Relaxation rate of a birth–death process with saturable gain

A count n = 0, 1, 2, … rises by one at rate b(n) = 0.25n + 12(n + 1)/(n + 4) (division + saturable gain) and falls by one at rate d(n) = 0.25n(n − 1) + 6n/(n + 1) (pairwise competition + Michaelis–Menten removal). Bound the generator's gap Δ, with no cut-off on n.

Bounds are rounded outwards (lower ones down, upper ones up), and the constant B in Hardy's inequality is rounded up. Percentages come from the printed bounds.

For any observable f, the differences f(n+1) − f(n) decay under a tridiagonal matrix whose row n is −d(n), a(n) = b(n) + d(n+1), −b(n+1). Constants drop out, so its lowest level is Δ. A positive trial vector with successive ratios v(n) gives Chen's Barta-type bound Δ ≥ inf κ(n), κ = a(n) − d(n)/v(n−1) − b(n+1)v(n).
With v = 1, κ = (2n⁵ + 23n⁴ + 86n³ − 13n² − 214n + 152)/[4(n + 5)(n + 1)(n + 4)(n + 2)], and runs 0.95, 0.05, 11/28, 0.907, 1.45, 1.99, …. Its least value is at n = 1, so Δ ≥ 1/20.

From π(n+1)/π(n) = b(n)/d(n+1), the equilibrium π runs 0.12, 0.12, 0.14, 0.15, 0.15, 0.12, 0.090, 0.057, 0.031, 0.014, 0.0059, 0.0021, …, with median 3. Hardy's inequality gives Δ ≥ 1/(4B), where B is the largest product of a tail's probability and the resistance Σ1/(πb) between it and the median. From the unrounded π, the largest on each side are 0.2446 × 2.740 for n ≤ 1 and 0.3244 × 1.695 for n ≥ 5. So Δ ≥ 1/(4 × 0.671) ≥ 0.372.

To force κ ≥ x, take p(n) = b(n+1)v(n) from the pivots p(n) = a(n) − x − b(n)d(n)/p(n−1). Long values of b, d and a are shown to five digits, but used unrounded:
n | b | d | a | p at x = 1.13, rounded down | at 1.14, up
0 | 3 | 0 | 6 | 4.87 | 4.86
1 | 5.05 | 3 | 9.55 | 5.309 | 5.293
2 | 6.5 | 4.5 | 12.5 | 5.86 | 5.834
3 | 213/28 | 6 | 2157/140 | 6.488 | 6.444
4 | 8.5 | 7.8 | 18.5 | 7.151 | 7.072
5 | 9.25 | 10 | 613/28 | 7.827 | 7.674
6 | 9.9 | 177/14 | 25.65 | 8.528 | 8.2
7 | 461/44 | 15.75 | 3935/132 | 9.33 | 8.547
8 | 11 | 58/3 | 34.4 | 10.47 | 8.378
9 | 597/52 | 23.4 | 39.435 | 12.64 | 6.23
10 | 167/14 | 615/22 | 629/14 | – | −9.735
As p(9) ≥ b(10), continue with v = 1. Then κ(10 + j) − 1.13 ≥ (25j⁵ + 1481j⁴ + 34637j³ + 397579j² + 2227398j + 4842720)/[50(j + 11)(j + 12)(j + 15)(j + 14)] ≥ 0, so Δ ≥ 1.13. The pivot −9.735 shows that a finite block has a level at or below 1.14, so Δ ≤ 1.14.

The same two tests, with x optimized:
pivots kept | tail v | Δ ≥ | Δ ≤ | width over the best upper bound | seconds
2 | 1 | 0.362 | 3.50 | 276% | 0.3
5 | 1 | 0.785 | 1.55 | 67% | 0.3
7 | 1 | 1.054 | 1.26 | 18% | 0.3
9 | 1 | 1.124 | 1.160 | 3.2% | 0.3
11 | 1 | 1.13411 | 1.1383 | 0.37% | 0.3
14 | 1 | 1.13502 | 1.13510 | 0.0070% | 0.3
16 | 1 | 1.13503 | 1.13504 | <0.001% | 0.2

So 1.13503 ≤ Δ ≤ 1.13504, a width of under 0.001% of the upper bound. Hardy reaches 33% of that bound, and v = 1 reaches 4.4%. The test function n has ⟨b⟩/Var n ≈ 7.48/5.68, about 1.16 times that bound (uncertified).